Hydrogen at the focus of a hard half spheroid

Let r₁ and r₂ be the distances from z = −1 and z = 1 on the axis. An electron is kept to r₁ + r₂ < 6 and z > 0, with ψ = 0 on the boundary and H = −½∇² − 1/r₂, in atomic units. Enclose E, the lowest level with L_z = 2, in the 3D continuum.

Bounds are rounded outwards (lower ones down, upper ones up), as are the least and greatest ratios before they are added. Gaps come from the printed numbers.

Removing the wall gives E ≥ −1/18. The ball of radius 1 about the nucleus fits inside, so a local-energy bound in it gives E ≤ 14.97. The ball of radius 3 contains the cavity, so a local-energy bound in it gives E ≥ 1.29280.

With ξ, η = (r₁ ± r₂)/2 and ψ = (x + iy)² f(ξ)g(η), 2r₁r₂(H − ε)ψ/ψ = α(ξ) + β(η), where
  αf = (1 − ξ²)f″ − 6ξf′ − (2εξ² + 2ξ)f,
  βg = (η² − 1)g″ + 6ηg′ + (2εη² − 2η)g.
For positive f and g that vanish at the wall, min α + min β ≥ 0 proves E ≥ ε, and max α + max β ≤ 0 proves E ≤ ε, since (H − ε)ψ/ψ then has one sign (Barta). Put ξ = 1 + 2t in f and η = 1 − t in g, with derivatives in t from now on. When a quotient's numerator and denominator are expanded in t^j(1 − t)^(n − j), it is a weighted mean of the ratios of their coefficients.

At ε = 2.23:
  αf = −(t + t²)f″ − (3 + 6t)f′ − (6.46 + 21.84t + 17.84t²)f, and a finite α needs f″(1) = −(9/2)f′(1),
  f = (1 − t)(25 + 21t − 45t² − 5t³ + 23t⁴ − 7t⁵) = 25 − 4t − 66t² + 40t³ + 28t⁴ − 30t⁵ + 7t⁶,
  α = (−149.5 − 117.66t + 274.06t² − 103.54t³ + 61.42t⁴ + 94.1t⁵ − 257.44t⁶ + 124.88t⁷)/(25 + 21t − 45t² − 5t³ + 23t⁴ − 7t⁵),
  with ratios −149.5/25 ≈ −5.980, −1164.16/196 ≈ −5.940, −3571.4/606 ≈ −5.893, −5730.64/960 ≈ −5.969, −5197.84/848 ≈ −6.130, −2506.68/422 ≈ −5.940, −681.3/111 ≈ −6.138, −73.68/12 ≈ −6.140.
  βg = −(2t − t²)g″ − (6 − 6t)g′ + (2.46 − 6.92t + 4.46t²)g, and a finite β needs g″(1) = 0,
  g = (1 − t)(6 + 2t − t²) = 6 − 4t − 3t² + t³,
  β = (38.76 + 11.4t − 13.54t² + 15.84t³ − 4.46t⁴)/(6 + 2t − t²),
  with ratios 38.76/6 ≈ 6.460, 166.44/26 ≈ 6.402, 253.22/41 ≈ 6.176, 178/28 ≈ 6.357, 48/7 ≈ 6.857.
Since −6.14 + 6.17 > 0, E ≥ 2.23.

At ε = 2.5:
  αf = −(t + t²)f″ − (3 + 6t)f′ − (7 + 24t + 20t²)f,
  f = (1 − t)(7 + 10t − 19t² + 5t³ + t⁴) = 7 + 3t − 29t² + 24t³ − 4t⁴ − t⁵,
  α = (−58 − 33t + 4t² − 8t³ + 203t⁴ − 124t⁵ − 20t⁶)/(7 + 10t − 19t² + 5t³ + t⁴),
  with ratios −58/7 ≈ −8.286, −381/52 ≈ −7.327, −1031/136 ≈ −7.581, −1482/169 ≈ −8.769, −997/107 ≈ −9.318, −239/33 ≈ −7.242, −36/4 ≈ −9.000.
  βg = −(2t − t²)g″ − (6 − 6t)g′ + (3 − 8t + 5t²)g,
  g = (1 − t)(4 + 2t − t²) = 4 − 2t − 3t² + t³,
  β = (24 + 22t − 23t² + 18t³ − 5t⁴)/(4 + 2t − t²),
  with ratios 24/4 ≈ 6.000, 118/18 ≈ 6.556, 187/29 ≈ 6.448, 134/20 ≈ 6.700, 36/5 ≈ 7.200.
Since −7.24 + 7.20 < 0, E ≤ 2.5.

Polynomials fitted to flatten α and β do better, and are checked exactly. Numerical solutions guide the fits and each ε. The ranges are taken at ε ≈ E, and gaps are relative to the rise 2.34 above the free level. Degrees 2 and 3 gave no enclosure.
degree | range of α | range of β | lower | upper | relative gap | seconds
4 | 0.46 | 0.18 | 2.240 | 2.335 | 0.041 | 0.1
6 | 0.013 | 0.0074 | 2.2787 | 2.2816 | 0.0012 | 0.09
8 | 3.8e-4 | 4.0e-4 | 2.28006 | 2.28017 | 4.7e-5 | 0.2
11 | 1.4e-6 | 4.0e-6 | 2.28011391 | 2.28011464 | 3.1e-7 | 0.2
15 | 8.4e-10 | 6.9e-9 | 2.2801142737 | 2.2801142749 | 5.1e-10 | 0.2
α and β approach the separation constants −6.410 and 6.410 (uncertified).

Varying the wall's ξ:
wall's ξ | lower | upper
2.4 | 3.980888 | 3.980889
3 | 2.280114 | 2.280115
3.8 | 1.274014 | 1.274015
4.6 | 0.790048 | 0.790049